Contact forces on a line: energy bounds for AAABBB with masses 2 : 1

Particles on a continuous line, at zero total momentum, have H = Σpᵢ²/2mᵢ − Σgᵢⱼ δ(xᵢ − xⱼ), with ħ = 1, masses m_A = 2 and m_B = 1, and couplings g_AA = 1, g_AB = 1 and g_BB = 3. Like particles are bosons. Bound the bottom E of the spectrum of AAABBB, and test its stability.

Bounds given as decimals are rounded outwards (lower ones down, upper ones up), and decimal values of ε down. Percentages come from the printed numbers.

Pairs. If the kinetic energy is shared out as Σaᵢⱼpᵢⱼ², with pᵢⱼ conjugate to xᵢ − xⱼ, each attractive pair contributes at least −g²/4a. With μ the reduced mass, the naive a = 1/(10μ) drops the pairs' overall motion, and Hall and Post's a = (mᵢ + mⱼ)/(2μΣm) does not. Their optimized version also mixes spectators' momenta into each pᵢⱼ (particles are numbered alphabetically). Percentages are gaps to the best upper bound, relative to its size.
The attractive pairs AA, AB and BB get a = (1/10, 3/20, 1/5) and E ≥ 3 × (−5/2) + 9 × (−5/3) + 3 × (−45/4) = −225/4 (140%), or a = (2/9, 1/4, 2/9) and E ≥ 3 × (−9/8) + 9 × (−1) + 3 × (−81/8) = −171/4 (83%). With p₁₂ = (p₁ − p₂)/2, p₁₄ = (p₁ − p₄)/2 + (1/24)(p₂ + p₃) − (1/24)(p₅ + p₆) and p₄₅ = (p₄ − p₅)/2, the shares can be a = (0.17899, 0.18367, 0.51232), rounded down, and E ≥ −29.62 (26%).

Orderings. Cut space into the orderings of the particles, and split each contact's g into shares y and y′ for the two orderings that meet there. In one ordering, give the particles numbers u that step up by y from left to right. Completing the squares |∂ᵢΨ + 2mᵢuᵢΨ|², with Σmu shifted to 0, absorbs those shares and leaves the energy ε = −2[Σmu² − (Σmu)²/Σm], so E ≥ min ε. One choice is y = g/2. Another is Barta's, 2mᵢuᵢ = −∂ᵢ ln ψ for ψ = exp(−Σκᵢⱼ|xᵢ − xⱼ|) with κ = μg, and then ε is ψ's local energy. Mirror images are counted together.
Here κ = 1 (AA), 2/3 (AB) and 3/2 (BB).
ordering | ε for y = g/2 | 2mu from ψ | its ε
AAABBB | −36 | −4, −2, 0, −1, 2, 5 | −20
AABABB | −20 | −4, −2, −7/3, 4/3, 2, 5 | −68/3
AABBAB | −292/9 | −4, −2, −7/3, 2/3, 8/3, 5 | −200/9
AABBBA | −544/9 | −4, −2, −7/3, 2/3, 11/3, 4 | −56/3
ABAABB | −172/9 | −4, −11/3, −2/3, 4/3, 2, 5 | −232/9
ABABAB | −13 | −4, −11/3, −2/3, 2/3, 8/3, 5 | −76/3
ABABBA | −292/9 | −4, −11/3, −2/3, 2/3, 11/3, 4 | −196/9
ABBAAB | −268/9 | −4, −11/3, −2/3, 2/3, 8/3, 5 | −76/3
BAAABB | −154/9 | −5, −8/3, −2/3, 4/3, 2, 5 | −88/3
BAABAB | −100/9 | −5, −8/3, −2/3, 2/3, 8/3, 5 | −260/9
Halving is limited by AABBBA, where u = (0, 1/2, 1, 5/2, 4, 9/2) and E ≥ −2[257/4 − (35/2)²/9] = −544/9 (158%). Barta's choice is limited by BAAABB, and gives E ≥ −88/3 (25%).

Best shares. Maximizing min ε, with y + y′ ≥ g at each contact, is a convex problem, whose solution is rounded here. The last column compares its multipliers with the orderings' probabilities in the best one-term trial state, each rounded so that they add up to 1.
ordering | y | ε | probability
AAABBB | 0.5, 0.5, −0.228, 1.5, 1.5 | −23.56 | 0.131 / 0.146
AABABB | 0.5, −0.28, 1.228, 0.704, 1.5 | −23.56 | 0.109 / 0.112
AABBAB | 0.5, −0.365, 1.5, 0.296, 1.628 | −23.56 | 0.097 / 0.101
AABBBA | 0.5, −0.44, 1.5, 1.5, −0.628 | −23.56 | 0.093 / 0.108
ABAABB | −0.356, 1.28, 0.5, 0.635, 1.5 | −23.56 | 0.101 / 0.096
ABABAB | −0.427, 1.365, 0.589, 0.365, 1.564 | −23.57 | 0.089 / 0.087
ABABBA | −0.494, 1.44, 0.5, 1.5, −0.564 | −23.56 | 0.086 / 0.092
ABBAAB | −0.498, 1.5, 0.411, 0.5, 1.494 | −23.55 | 0.090 / 0.087
BAAABB | 1.356, 0.5, 0.5, 0.56, 1.5 | −23.56 | 0.109 / 0.090
BAABAB | 1.427, 0.5, 0.5, 0.44, 1.498 | −23.56 | 0.095 / 0.081
So E ≥ −23.57, and with six decimals in y, E ≥ −23.56 (0.60%, 0.1 s).

Upper bounds. The state exp(−Σ c × gap between neighbours) is continuous if each rate c depends only on the two groups that the gap separates, and an ordering then has weight Π1/c, as does its mirror image.
Barta's ψ has c = 4 (A|AABBB), 5 (B|AAABB), 6 (AA|ABBB), 23/3 (AB|AABB), 7 (BB|AAAB), 6 (AAA|BBB) and 25/3 (AAB|ABB), and the weighted mean of its ε gives E ≤ −23.18. Rates (4.5, 4.8, 6.7, 7.8, 7, 6.6, 8.6) give −23.36, and a sum of six such terms gives −23.42 (6.2 s).

Result. The same method bounds the fragments, whose energies are the break-up thresholds. For the whole cluster, −23.56 ≤ E ≤ −23.42. The thresholds obey E(AABBB) ≥ −16.63, E(ABBB) + E(AA) ≥ −12.42, E(BBB) + E(AAA) ≥ −11.00 and E(AAABB) ≥ −10.61, and the rest are no lower than the last, so AAABBB is stable by at least 6.7.